Quantum bond vibrations in a C₁₈H₁₂ skeleton with one five-membered ring, two six-membered rings and one seven-membered ring

In a Su–Schrieffer–Heeger model without Coulomb terms, 18 π electrons in all, each of spin ½, move on 18 carbon atoms, bonded along 1–2–3–4–5–6–7–8–9–10–11–1, 3–9, 7–14–15–16–17–18–13–14, 8–12–13. The one-electron matrix h has −t on each of the 21 bonds, and each t is the coordinate of its own untruncated oscillator, with the potential (t − 1)²/κ and the quantum ω. In units of an unstrained bond's hopping, κ = 0.6 and ω = 0.05. Enclose the ground energy E, counted from the free oscillators' zero-point energy.

Bounds are rounded outwards (lower ones down, upper ones up), and both terms of a bond's energy are rounded so as to lower it. The tables' gaps come from the printed numbers.

At t = 1, det(x + h) = (x − 1)(x + 1)(x¹⁶ − 20x¹⁴ + 160x¹² − 2x¹¹ − 660x¹⁰ + 20x⁹ + 1509x⁸ − 70x⁷ − 1907x⁶ + 108x⁵ + 1240x⁴ − 72x³ − 343x² + 16x + 25). The occupied Hückel levels are −2.514, −2.159, −1.704, −1.565, −1.288, −1.150, −1.000, −0.693, −0.368, which give −24.882. A Lewis structure that doubles 1–11, 2–3, 4–5, 6–7, 8–12, 9–10, 13–18, 14–15, 16–17, at t = 1.6, gives E ≤ −9·2.6 = −23.4.

At any geometry the electrons' energy is at least −tr|X|, with X = h − μ, and tr|X| ≤ tr(A + XA⁻¹X)/2 for every matrix A > 0. That is quadratic in the t's, so H lies above a set of softened harmonic oscillators. For μ = 0 and a diagonal A, each atom adds −A/2. A bond gains −ct², with c the mean of 1/A on its two atoms, and its ground energy is −c/(1 − κc) + (ω/2)(√(1 − κc) − 1).
A = 2.1, as in McClelland's bound, gives E ≥ −18·1.05 − 21(0.6667 + 0.0039) = −32.9826. Better, take A = 2 on the twelve atoms with two bonds and 2.4 on the six atoms with three bonds:
eight bonds of type 2–2: c = 1/2, 1 − κc = 7/10, energy −0.7143 − 0.0041
eight bonds of type 2–3: c = 11/24, 1 − κc = 29/40, energy −0.6322 − 0.0038
five bonds of type 3–3: c = 5/12, 1 − κc = 3/4, energy −0.5556 − 0.0034
So E ≥ −(12·2 + 6·2.4)/2 − 8·0.7184 − 8·0.636 − 5·0.559 = −32.8302.

From above, relaxing the bonds to t = 1 + κp, with p the bond order, moves the levels to −3.34, −2.93, −2.36, −2.15, −1.75, −1.55, −1.38, −0.98, −0.57, at an elastic cost of 4.570. From the unrounded levels, that determinant gives E ≤ −29.425, and mixing in states with one phonon and one electron–hole pair gives E ≤ −29.457 (30 ms). The unrounded levels' HOMO–LUMO gap goes from 0.666 to 1.043. The tables give upper minus lower bound relative to the upper bound's gain over Hückel, here 4.575. The choice A = |X|, with μ at the Fermi level, makes the inequality exact at one geometry. At the relaxed one its diagonal is 1.85, 1.80, 2.12, 1.72, 1.82, 1.73, 2.03, 2.06, 2.07, 1.81, 1.84, 1.67, 2.12, 2.07, 1.81, 1.84, 1.85, 1.79. The first two rows are worked above, and each later bound is a separate certificate with a full matrix A.
A | E ≥ | gap
a number | −32.9826 | 77%
by number of bonds | −32.8302 | 74%
|X| with every t ≈ 1.36 | −29.644 | 4.1%
|X| at the relaxed geometry | −29.554 | 2.1%
optimized (40 ms) | −29.553 | 2.1%

At the relaxed geometry the comparison potential touches the true one and is convex, so for classical nuclei that geometry is the global minimum (to 10⁻⁶ in energy). The optimized A leaves frequencies of 0.60 to 0.87 times ω. Against the determinant it loses 0.128, 0.82% of that in the potential's minimum and 99.18% in zero-point energy, while the phonon admixture gains 0.032. Uncertified:
bonds | Hückel p | relaxed t | mean t in the lower bound
1–2, 17–18 | 0.70 | 1.42 | 1.42
1–11 | 0.63 | 1.37 | 1.37
2–3, 13–18 | 0.58 | 1.35 | 1.35
3–4 | 0.50 | 1.28 | 1.28
3–9 | 0.53 | 1.33 | 1.33
4–5 | 0.72 | 1.46 | 1.46
5–6 | 0.59 | 1.32 | 1.32
6–7 | 0.66 | 1.43 | 1.42
7–8 | 0.43 | 1.23 | 1.24
7–14 | 0.46 | 1.25 | 1.26
8–9 | 0.45 | 1.25 | 1.25
8–12 | 0.69 | 1.44 | 1.44
9–10 | 0.60 | 1.36 | 1.36
10–11, 15–16 | 0.69 | 1.42 | 1.42
12–13 | 0.52 | 1.28 | 1.29
13–14 | 0.52 | 1.33 | 1.33
14–15 | 0.59 | 1.36 | 1.36
16–17 | 0.62 | 1.37 | 1.37

one change | range of relaxed t | E ≥, relaxed A | E ≥, optimized A | E ≤ | gap
ω = 0.03 | as above | −29.503 | −29.503 | −29.444 | 1.3%
ω = 0.3 | as above | −30.196 | −30.162 | −29.592 | 12%
ω = 0.5 | as above | −30.709 | −30.623 | −29.680 | 20%
ω = 1 | as above | −31.992 | −31.703 | −29.856 | 37%
κ = 0.1 | 1.04 to 1.07 | −25.662 | −25.662 | −25.643 | 2.5%
κ = 0.2 | 1.08 to 1.15 | −26.441 | −26.441 | −26.404 | 2.4%
κ = 0.3 | 1.12 to 1.22 | −27.219 | −27.219 | −27.166 | 2.3%
κ = 1.2 | 1.41 to 2.00 | −34.246 | −34.244 | −34.078 | 1.8%
κ = 1.5 | 1.47 to 2.29 | −36.612 | −36.609 | −36.417 | 1.7%